A quadrilateral in the magnetic field B = 4

The vertices are (0, 0), (4, 0), (4, 2) and (0, 1). Bound the lowest eigenvalue λ₁ of the continuum (−i∇ − A)², with curl A = B and hard walls.

Bounds, including that on |A|, are rounded outwards (lower ones down, upper ones up). Percentages come from the printed bounds.

The flux is 4×6/2π = 3.82 quanta. Take A = B(0.1x − 0.8y + 0.4, 0.2x − 0.1y − 0.6).

corner | A/B | squared
(0, 0) | (0.4, −0.6) | 0.52
(4, 0) | (0.8, 0.2) | 0.68
(4, 2) | (−0.8, 0) | 0.64
(0, 1) | (−0.4, −0.7) | 0.65

So |A| ≤ 0.825B, and by the triangle inequality no √λₙ moves faster than 0.825 per unit of B. If the bound so carried for level n exceeds Ritz value n − 1, Lehmann–Goerisch restores tight lower bounds below n. Each step thus spends at least one level. At B = 0, where Lehmann–Goerisch starts the chain from Liu's bound on a higher level, 4.7704 ≤ λ₁ ≤ 4.7705. Each row carries one bound to the next field, checks it against the Ritz value below it, and encloses λ₁ there.

at the old B | new B | carried bound | Ritz | λ₁
λ₂₂ ≥ 58.84 | 0.3 | (√58.84 − 0.2475)² ≥ 55.10 | λ₂₁ ≤ 54.21 | 4.776 to 4.777
λ₂₀ ≥ 53.18 | 0.32 | (√53.18 − 0.0165)² ≥ 52.93 | λ₁₉ ≤ 52.33 | 4.777 to 4.778
λ₁₈ ≥ 50.18 | 0.58 | (√50.18 − 0.2145)² ≥ 47.18 | λ₁₇ ≤ 46.36 | 4.792 to 4.793
λ₁₇ ≥ 45.96 | 0.72 | (√45.96 − 0.1155)² ≥ 44.40 | λ₁₆ ≤ 44.05 | 4.804 to 4.805
λ₁₆ ≥ 43.64 | 0.82 | (√43.64 − 0.0825)² ≥ 42.55 | λ₁₅ ≤ 42.16 | 4.814 to 4.815
λ₁₅ ≥ 41.90 | 1.04 | (√41.90 − 0.1815)² ≥ 39.58 | λ₁₄ ≤ 39.21 | 4.841 to 4.842
λ₁₄ ≥ 38.96 | 1.26 | (√38.96 − 0.1815)² ≥ 36.72 | λ₁₃ ≤ 36.41 | 4.875 to 4.876
λ₁₃ ≥ 36.25 | 1.48 | (√36.25 − 0.1815)² ≥ 34.09 | λ₁₂ ≤ 33.87 | 4.914 to 4.915
λ₁₂ ≥ 33.76 | 1.62 | (√33.76 − 0.1155)² ≥ 32.43 | λ₁₁ ≤ 32.11 | 4.943 to 4.944
λ₁₁ ≥ 32.00 | 1.8 | (√32.00 − 0.1485)² ≥ 30.34 | λ₁₀ ≤ 30.13 | 4.983 to 4.984
λ₁₀ ≥ 30.03 | 2.14 | (√30.03 − 0.2805)² ≥ 27.03 | λ₉ ≤ 26.90 | 5.070 to 5.071
λ₉ ≥ 26.82 | 2.4 | (√26.82 − 0.2145)² ≥ 24.64 | λ₈ ≤ 24.44 | 5.147 to 5.148
λ₈ ≥ 24.39 | 2.72 | (√24.39 − 0.264)² ≥ 21.85 | λ₇ ≤ 21.71 | 5.253 to 5.254
λ₇ ≥ 21.66 | 3.1 | (√21.66 − 0.3135)² ≥ 18.84 | λ₆ ≤ 18.73 | 5.394 to 5.395
λ₆ ≥ 18.69 | 3.32 | (√18.69 − 0.1815)² ≥ 17.15 | λ₅ ≤ 17.04 | 5.484 to 5.485
λ₅ ≥ 17.01 | 3.86 | (√17.01 − 0.4455)² ≥ 13.53 | λ₄ ≤ 13.38 | 5.727 to 5.728
λ₄ ≥ 13.36 | 4 | (√13.36 − 0.1155)² ≥ 12.52 | λ₃ ≤ 10.20 | 5.79552 to 5.79554

After 17 steps with 721 quintic functions (5.3 s), 5.79552 ≤ λ₁ ≤ 5.79554, a width of 0.0020% of the magnetic shift, which is about 5.79554 − 4.7704 = 1.02514. Also 7.744 ≤ λ₂ ≤ 7.745 and 10.19 ≤ λ₃ ≤ 10.20. The Landau bound λ₁ ≥ B reaches 69% of λ₁, and the diamagnetic bound, which is the field-free 4.7704, reaches 82%. Uncertified, the field-free state has the position covariance C ≈ [0.351, 0.0355; 0.0355, 0.0922], so its shift B² det C/tr C ≈ 1.12 in the best linear gauge is 1.09 times the true one.